A donor with three different masses

The masses along x, y and z are 1, 2.5 and 4. In effective atomic units H = ½p_x² + 0.2p_y² + 0.125p_z² − 1/r. Enclose E, the lowest level with even parity under x → −x, odd parity under y → −y and even parity under z → −z, in the 3D continuum.

Bounds are rounded outwards (lower ones down, upper ones up), and each ε up to which W ≥ 0 is proved is rounded down. Gaps and percentages come from the printed numbers.

Lowering every inverse mass to 0.25 leaves a Coulomb level with n = 2, so E ≥ −1/(2·0.25·2²) ≥ −0.5000. The kinetic energy contains 0.125(p_x² + p_y² + p_z²) and 0.075(p_x² + p_y²). Each can take part of the charge, as a Coulomb problem in 3 and 2 dimensions with n ≥ 2 and 3/2. Shares in the ratio 1 : 0.3375 give E ≥ −1/2.675 ≥ −0.3739. From above, the trial function r e^(−λr) with nℓ, abs(m) = 2p, 1 has ⟨H⟩ = 0.245λ² − 0.5λ, and λ = 1 gives E ≤ −0.255.

To prove E ≥ ε, show that H − ε has no negative eigenvalue. For a share t of the kinetic energy, write H − ε = [t(p² + λ²)/2 − 1/r] + W. The bracket is diagonal in the Sturmians, which are Coulomb functions with the common exponent λ and ⟨1/r⟩ = 1. Its entries are tλn − 1, with n = radial nodes + ℓ + 1, so only the first few are negative. W is a sum of squares ‖Xψ‖². Projecting each Xψ on a few Sturmians can only lower it, and leaves a finite matrix (Bazley–Fox).

Take t = 0.25, λ = 1.55 and ε = −0.3004, so that W = 0.375p_x² + 0.075p_y² + 0.0000875. Drop the last term, which is positive. Let c₁ to c₈ be ψ's coefficients on (nℓ, abs(m)) = (2p, 1), (3p, 1), (4p, 1), (4f, 3), (4f, 1), (5p, 1), (5f, 3), (5f, 1). The bracket is nonnegative on all others, and on these it gives
  −0.225c₁² + 0.1625c₂² + 0.55c₃² + 0.55c₄² + 0.55c₅² + 0.9375c₆² + 0.9375c₇² + 0.9375c₈².
Projected on n ≤ 4, the term in p_x² adds
  0.2214(c₁ + (3/8)c₂ − (√10/10)c₃ − (3/2)c₄ + (√15/10)c₅ − (3√5/40)c₆ − (3√2/8)c₇ + (√30/40)c₈)²
  + 0.2180(c₂ − (√5/5)c₆ − √2 c₇ + (√30/15)c₈)².
The term in p_y² adds
  0.1365(c₁ + (33/74)c₂ − (8√10/185)c₃ + (18/37)c₄ + 0.3768c₅ − (6√5/185)c₆ + (9√2/74)c₇ + (9√30/370)c₈)²
  + 0.1555(c₂ + (7√10/55)c₃ − (1/33)c₄ − (√15/165)c₅ − (4√5/55)c₆ + (3√2/11)c₇ + (3√30/55)c₈)²
  + 0.1332(c₃ − (√10/42)c₄ − (√6/42)c₅ + (√2/2)c₆ − (2√5/21)c₇ − (2√3/21)c₈)²
  + 0.06643(c₄ + (√2/4)c₇)²
  + 0.06643(c₅ + (√2/4)c₈)²
  + 0.05813(c₆)²
  + 0.05813(c₇)²
  + 0.05813(c₈)².
The sum has the diagonal 0.133, 0.594, 0.733, 1.15, 0.670, 1.12, 1.54, 1.06. Eliminating c₈ down to c₁ gives the pivots 1.06, 1.53, 1.10, 0.667, 1.10, 0.717, 0.508, 0.023. With no negative pivots, E ≥ −0.3004.

Now every square is projected on n ≤ N + 1 and ℓ ≤ max ℓ + 1. The upper bound is Rayleigh–Ritz's on n ≤ N, with its own λ, and both are checked in interval arithmetic.
N | max ℓ | functions | λ | t | lower | upper | gap/binding | seconds, given λ
2 | 1 | 1 | 1.5 | 0.25 | −0.292 | −0.255 | 0.13 | 0.07
3 | 2 | 2 | 1.5 | 0.24 | −0.290 | −0.255 | 0.13 | 0.07
4 | 3 | 5 | 1.6 | 0.21 | −0.2772 | −0.2733 | 0.014 | 0.08
6 | 5 | 14 | 2 | 0.13 | −0.27560 | −0.27506 | 0.0020 | 0.09
8 | 7 | 30 | 2 | 0.13 | −0.275323 | −0.275222 | 3.7e-4 | 0.09
11 | 10 | 70 | 2 | 0.13 | −0.275282 | −0.2752636 | 6.7e-5 | 0.1
15 | 11 | 154 | 2.5 | 0.088 | −0.2752694 | −0.27526759 | 6.6e-6 | 0.2
21 | 13 | 336 | 3 | 0.061 | −0.27526813 | −0.27526798 | 5.4e-7 | 0.4
The binding energy obeys 0.27526798 ≤ −E ≤ 0.27526813, and relative gaps use its lower end. The earlier lower bounds fall short of the best upper one by 82% (heaviest mass), 36% (split charge) and 9.1% (the worked projection).

At N = 11 and ε = −0.275282, W = 0.435p_x² + 0.135p_y² + 0.06p_z² + 0.015282. Without the term in p_x², the bound is −0.42; without p_y², the bound is −0.50; without p_z², the bound is −0.303.

Keeping only the lowest angular momenta, at N = 11 and the same λ, with t searched afresh:
max ℓ | its weight in ψ at N = 21 (uncertified) | lower | upper
1 | 0.95230 | −0.294 | −0.255
3 | 0.04546 | −0.27626 | −0.2737
5 | 0.00213 | −0.275344 | −0.27516
7 | 1.1e-4 | −0.275285 | −0.2752581

At N = 11 and λ = 2, a small t leaves more Sturmians with tλn < 1, and a large t makes W ≥ 0 fail sooner:
t | 1/(tλ) | W ≥ 0 is proved up to ε = | lower
0.01 | 50.0 | −0.0200 | none found
0.03 | 16.7 | −0.0600 | none found
0.07 | 7.14 | −0.1400 | −0.275287
0.13 | 3.85 | −0.2600 | −0.275282
0.19 | 2.63 | −0.3800 | −0.381

The best Ritz function's moments (uncertified), with the first trial's in brackets, are ⟨1/r⟩ ≈ 0.551 (0.500), ⟨x²⟩ ≈ 2.13 (1.50), ⟨y²⟩ ≈ 3.39 (4.50), ⟨z²⟩ ≈ 0.823 (1.50), ⟨p_x²⟩ ≈ 0.145 (0.200), ⟨p_y²⟩ ≈ 0.792 (0.600) and ⟨p_z²⟩ ≈ 0.355 (0.200).

Other levels, bounded the same way:
sector | level | lower | upper | level − E ≥ | ≤
even in x, even in y, even in z | 1 | −1.02811 | −1.02799 | −0.75285 | −0.75272
even in x, even in y, odd in z | 1 | −0.32664 | −0.32663 | −0.05138 | −0.05136
even in x, odd in y, odd in z | 1 | −0.14270 | −0.14269 | 0.13256 | 0.13258

Varying the mass along z:
mass along z | binding at least | at most
1.2 | 0.21796 | 0.21797
2.8 | 0.25902 | 0.25903
4 | 0.27526 | 0.27527
5.6 | 0.28982 | 0.28984